A static Holstein distortion of the extended Hubbard model on the plaquette ladder at n = 5/8

Spin-½ electrons move on an infinite one-dimensional lattice with sites A, B, C, D, E, F, G and L in each cell. Each cell's bonds, with the far end's cell offset in brackets, are of three types:
  α (in plaquettes): A–B, C–D, E–F, G–L, with t = 1, V = 1
  β (in plaquettes): A–C, B–D, E–G, F–L, with t = 1, V = 1
  γ (between plaquettes): B–E, D–G, F–A(1), L–C(1), with t = 0.8, V = 0.8
Each site has three bonds.

  H = Σ_bonds [−t T_ij + V n_i n_j] + Σ_sites U d_i,

with T_ij = Σ_σ (c†_iσ c_jσ + h.c.), n_i = n_i↑ + n_i↓ and d_i = n_i↑ n_i↓. Here U = 10. There are n = 5/8 electrons per site, or 5 per cell, and e is the ground-state energy per site. A static distortion adds u n_i to H on A, C, F and L, and subtracts it on B, D, E and G, at an elastic cost Ku² per site, with |u| ≤ 4. For which K does the minimum of Φ = e(u) + Ku² provably lie at u ≠ 0, and where?

Bounds on e, Φ and |u| are rounded outwards (lower ones down, upper ones up), and the limits on K down. Gaps come from the printed numbers.

Lower bounds come from Anderson's argument. In a symmetry-averaged state equivalent terms have equal means, so one cell of H − μ Σ n_i has the same mean as any cluster operator h with the same total coefficient for each type of term. That mean is at least the lowest level of h over all particle numbers, or the sum of these if several clusters share h. All sites are equivalent. At u ≠ 0 only the symmetries that keep the distortion count, so some types split. The coefficients are optimized on the sites A0 B0 D0 E0 (I) and E0 F0 L0 A1 (II), and then on B0 D0 E0 F0 G0 L0 A1 C1, there with T_ij and S_i·S_j allowed on further pairs (S_i the spin at i), in 6 s a point. Sites are named by position, so B1 is site B of cell 1. Upper bounds are from matrix-product states of bond dimension up to 56. The gap between the two is given relative to the energy 0.891 that the undistorted trial state gains over uncorrelated sites, filled at random so as to minimize just the on-site terms. At u = 0 these have energy 0.547.

At u = 0, with sites numbered from 1 as listed, the coefficients on four sites, at μ = 2.44, round to
  h on I = −1.97 T_12 − 1.97 T_23 − 1.57 T_24 + 5.84 d_1 + 24.59 d_2 + 5.84 d_3 + 3.03 d_4 + 1.96 n_1 n_2 + 1.96 n_2 n_3 + 1.57 n_2 n_4 − 1.83 n_1 − 4.73 n_2 − 1.83 n_3 − 1.2 n_4.
  h on II = −2.03 T_12 − 2.03 T_23 − 1.63 T_24 + 6.05 d_1 + 25.46 d_2 + 6.05 d_3 + 3.14 d_4 + 2.04 n_1 n_2 + 2.04 n_2 n_3 + 1.63 n_2 n_4 − 1.9 n_1 − 4.9 n_2 − 1.89 n_3 − 1.24 n_4.
With 0, 1, 2, … electrons the lowest levels are about 0.00, −6.75, −8.610, −8.617, −7.53, −4.31, 0.47, 10.81, 42.08 on I; 0.00, −6.98, −8.894, −8.897, −7.77, −4.42, 0.53, 11.26, 43.68 on II. The proved minima give e ≥ [−8.6170 − 8.8966 + 2.44 × 5]/8 ≥ −0.665. A separate certificate, not shown, has less rounded coefficients, and its own minima over all particle numbers give −0.664.

At u = 2, the coefficients on four sites, at μ = 2.34, round to
  h on I = −3.56 T_12 − 2 T_23 − 1.6 T_24 + 16.24 d_1 + 31.21 d_2 + 4.53 d_3 + 1.91 d_4 − 0.34 n_1 n_2 + 2 n_2 n_3 + 1.6 n_2 n_4 + 1.13 n_1 − 10.59 n_2 − 2.54 n_3 − 1.48 n_4.
  h on II = −0.44 T_12 − 2 T_23 − 1.6 T_24 + 18.23 d_2 + 2.75 d_3 + 2.78 d_4 + 2.35 d_1 + 4.34 n_1 n_2 + 2 n_2 n_3 + 1.6 n_2 n_4 − 2.29 n_2 + 0.05 n_3 − 0.25 n_4 − 2.75 n_1.
The levels are about 0.00, −12.19, −14.397, −14.406, −13.27, −11.06, −6.50, 11.48, 39.97 on I; 0.00, −4.08, −4.780, −4.785, −4.34, −2.19, 0.63, 15.31, 47.39 on II. The proved minima give e ≥ [−14.4059 − 4.7851 + 2.34 × 5]/8 ≥ −0.937. A separate certificate with less rounded coefficients gives −0.936.

The table's other lower bounds, including all those on 8 sites, come from separate certificates that are not shown. Unless stated otherwise, what follows uses the better lower bound in each row.
u | lower bound, 4 sites | lower bound, 8 sites | upper bound | gap
0 | −0.664 | −0.413 | −0.344 | 7.7%
0.25 | −0.669 | −0.418 | – | –
0.5 | −0.682 | −0.432 | −0.368 | 7.2%
1 | −0.734 | −0.485 | −0.425 | 6.7%
1.5 | −0.821 | −0.572 | −0.523 | 5.5%
2 | −0.936 | −0.693 | −0.660 | 3.7%
2.5 | −1.061 | −0.844 | −0.819 | 2.8%
3 | −1.195 | −1.011 | −0.988 | 2.6%
4 | −1.517 | −1.372 | – | –

The lattice distorts if some trial state has Φ below the lower bound at u = 0:
  u = 0.5: −0.368 is too high
  u = 1: (−0.413 + 0.425)/1² proves it for K < 0.012
  u = 1.5: (−0.413 + 0.523)/1.5² proves it for K < 0.048
  u = 2: (−0.413 + 0.660)/2² proves it for K < 0.061
  u = 2.5: (−0.413 + 0.819)/2.5² proves it for K < 0.064
  u = 3: (−0.413 + 0.988)/3² proves it for K < 0.063
So u ≠ 0 for every K < 0.064. The bound from four sites would reach K < 0.036. If the trial energy at u = 0 were exact, the limit would be 0.096.

A symmetry reverses u, and e is concave in u since H is linear in it. So between grid points e lies above the chords of the lower bounds. At K = 0.052 the best trial state has Φ ≤ −0.988 + 0.052 × 3² ≤ −0.520.
range of u | slope of the chord | Φ is at least | verdict
0 to 0.25 | −0.02 | −0.415 | excluded
0.25 to 0.5 | −0.056 | −0.419 | excluded
0.5 to 1 | −0.106 | −0.433 | excluded
1 to 1.5 | −0.174 | −0.455 | excluded
1.5 to 2 | −0.242 | −0.485 | excluded
2 to 2.5 | −0.302 | −0.519 | excluded
2.5 to 3 | −0.334 | −0.543 | possible
3 to 4 | −0.361 | −0.555 | possible
Solving for the crossings, and rounding outwards, leaves 2.51 ≤ |u| ≤ 4.

At K = 0.036, u = 3 gives Φ ≤ −0.664, which leaves 2.81 ≤ |u| ≤ 4. At K = 0.1, u = 0 gives Φ ≤ −0.344, which leaves |u| ≤ 1.55. At K = 0.3, u = 0 gives Φ ≤ −0.344, which leaves |u| ≤ 0.57.